Delsarte–Yudin and Cohn–Woo three-point bounds for 17 particles on the sphere S³ with the long-range repulsion −r^(3/2)

N = 17 classical particles lie on the unit sphere in ℝ⁴, and r is the chord between two. The energy E sums −r^(3/2) over all 136 pairs, and E₀ is its minimum.

Bounds are rounded outwards (lower ones down, upper ones up). The percentages that pairs and triples leave or close come from the printed bounds.

With t = x·y = 1 − r²/2, a pair has f(t) = −(2 − 2t)^(3/4). The zonal polynomials of S³ are P₁ = t, P₂ = (4t² − 1)/3, P₃ = 2t³ − t, P₄ = (16t⁴ − 12t² + 1)/5, P₅ = (16t⁵ − 16t³ + 3t)/3, … By the addition theorem, each structure factor S_k = 1 + (2/17) Σ_pairs P_k(t) is a sum of squares. For h = Σ c_k P_k,
E = 144.5 c₀ − 8.5 h(1) + Σ_pairs (f − h) + 8.5 Σ_(k≥1) c_k S_k,
so E₀ ≥ 144.5 c₀ − 8.5 h(1) if h ≤ f and c₁, c₂, … ≥ 0.

Where should h touch f? The uniform moments are ⟨t^j⟩ = 0, 1/4, 0, 1/8, 0, … If S₁ to S_m vanished, a particle's 16 partners would have Σ t^j = 17⟨t^j⟩ − 1 = −1, 13/4, −1, 9/8, −1, … up to j = m. Rule m, the Gauss or Radau quadrature for these sums, puts w partners at each root t of a polynomial. As f's derivatives are nonnegative, its Hermite interpolant there is an h ≤ f. Each has c_k ≥ 0, and proves E₀ ≥ 8.5 Σ w f. The last column is the rule's own 1 + Σ w P_(m+1)(t), which no real configuration can make negative. All entries are calculated from the unrounded t and w.
m | polynomial | t (w) | f(t) | lower bound | S_(m+1)
1 | 16t + 1 | −1/16 (16) | −1.760 | −239.37 | −4.3
2 | (t + 1)(20t − 3) | −1 (2.96), 3/20 (13.04) | −2.828, −1.489 | −236.143 | −3.8
3 | 16t² + 4t − 3 | −0.576 (6.89), 0.326 (9.11) | −2.365, −1.251 | −235.4328 | −0.85
4 | (t + 1)(18t² + 2t − 3) | −1 (0.65), −0.468 (7.06), 0.356 (8.29) | −2.828, −2.242, −1.208 | −235.3849 | 1.3
At m = 5, 6t³ + 12t² + t − 2 has a root outside (−1, 1). Rule 4 has S₆ = 3.8, S₇ = −0.58, S₈ = 0.39, S₉ = 0.71, S₁₀ = 1.7. Imposing S_k ≥ 0 up to k = 18 gives −235.3831.

For an explicit h of degree 4, round the nodes to −1, −0.5, −0.5, 0.4, 0.4 (doubled where h is tangent). Calculated unrounded and shown to 6 decimals, f's divided differences are
order 0: −2.828427, −2.279507, −2.279507, −1.146531, −1.146531
order 1: 1.09784, 1.139754, 1.258862, 1.433164
order 2: 0.083827, 0.132343, 0.193669
order 3: 0.034654, 0.068141
order 4: 0.023919
h = −2.828427 + 1.09784(t + 1) + 0.083827(t + 1)(t + 0.5) + 0.034654(t + 1)(t + 0.5)² + 0.023919(t + 1)(t + 0.5)²(t − 0.4)
= −1.682402 + 1.260918t + 0.163899t² + 0.072924t³ + 0.023919t⁴
= −1.638437 + 1.297381 P₁ + 0.136378 P₂ + 0.036462 P₃ + 0.007475 P₄.
Here f − h = (t + 1)(t + 0.5)²(t − 0.4)² f⁽⁵⁾(ξ)/120 ≥ 0, h(1) = −0.16074 and E₀ ≥ −235.388.

Could real particles follow rule 4? Call its shells A, B, C. The polynomials ℓ_a = Σ ℓ_ak P_k that are 1 on shell a and 0 on the others are 0.1154 + 0.1538 P₁ + 1.0385 P₂, 0.2426 − 1.4668 P₁ − 1.7095 P₂, 0.642 + 1.313 P₁ + 0.671 P₂. Sums of their products would be uniform averages, so a pair in shell c, at t, would carry 17 Σ ℓ_ak ℓ_bk P_k(t)/n_k − ℓ_a(1)δ_bc − ℓ_b(1)δ_ac triangles with the other sides a and b, where n_k = 1, 4, 9 counts harmonics. The table uses the unrounded t and ℓ, and takes each triangle on one of its sides.
ab on c | Gram determinant | count
AA on A | −4 | −0.453
AB on A | −2.154 | 1.015
AC on A | −0.414 | −0.909
BB on A | −0.874 | −2.623
BC on A | −0.012 | 8.666
CC on A | −0.508 | 0.53
BB on B | 0.14 | 2.362
BC on B | 0.592 | 3.94
CC on B | 0.408 | 3.545
CC on C | 0.709 | 4.227
The count is negative for AA on A, AC on A and BB on A. The count is positive, although a negative determinant forbids the triangle, for AB on A, BC on A and CC on A.

For three distinct particles x, y, z let u = x·y, v = x·z, p = y·z − uv and q = (1 − u²)(1 − v²). The zonal polynomials of the azimuths about x become Q₀ = 1, Q₁ = p, Q₂ = (3p² − q)/2, Q₃ = (5p³ − 3pq)/2, Q₄ = (35p⁴ − 30p²q + 3q²)/8, Q₅ = (63p⁵ − 70p³q + 15pq²)/8, … Averaged over triples, M_k[i, j] = 15⟨u^i v^j Q_k⟩ + ⟨u^(i+j) (1 − u²)^k⟩ is positive semidefinite, by the same addition theorem, and the Gram determinant requires q ≥ p². A semidefinite program adds this up to total degree D, and interval arithmetic verifies its bound.
D | moments | nearest shells t (w) with w > 0.06, uncertified | lower bound | seconds
8 | 40 | −1 (0.4), −0.73 (1.7), −0.4 (5.8), 0.24 (0.5), 0.37 (7.6) | −235.3790 | 0.3
10 | 66 | …, −0.81 (1.2), −0.47 (5.3), −0.17 (1.2), 0.3 (3.5), 0.41 (4.5) | −235.3738 | 0.6
12 | 101 | …, −0.55 (1.9), −0.36 (4.3), 0.21 (1.3), 0.38 (6.7), 0.54 (0.1) | −235.3721 | 1.1
14 | 146 | …, −0.66 (2.4), −0.39 (4.2), −0.2 (0.9), 0.28 (2.6), 0.4 (5.3) | −235.3709 | 13
16 | 203 | …, −0.47 (3.3), −0.3 (2.3), 0.1 (1), 0.34 (4), 0.41 (3.3) | −235.37008 | 29

The best of 1000 numerical descents has, numerically, 6 kinds of site (6 + 3 + 3 + 2 + 2 + 1), with t from −0.952 to 0.473. Its verified energy gives −235.37008 ≤ E₀ ≤ −235.36016. Random positions average −222.37, so the correlation energy (the amount that the upper bound saves) is 12.99. Pairs alone leave 0.18% of the correlation energy. Triples close 17.9% of that at D = 8, 40.5% at D = 10, 48.0% at D = 12, 53.2% at D = 14 and 56.8% at D = 16, leaving 0.076%.

At D = 10 the gain over pairs (uncertified) falls to 8% without M₁, 30% without M₂ and 16% without M₃. It stays above 95% without any one of q ≥ p², M₀, M₄ and M₅. At D = 16, S₁ to S₈ are 0, 0.00021, 0, 0.071, 1.6, 2.6, 0.46, 0.37 in the relaxed optimum (where 0 means under 10⁻⁴) and 9.2×10⁻⁹, 0.00014, 0.0015, 0.072, 2.0, 1.8, 0.83, 0.75 in the trial. On the trial, the certificate's slack comes from penalized triangles (28%), M₂ (25%), M₄ (18%), M₃ (16%) and smaller terms (13%). No pair's slack can exceed the gap, so interval bounds on it show that a ground state has every r ≥ 0.23.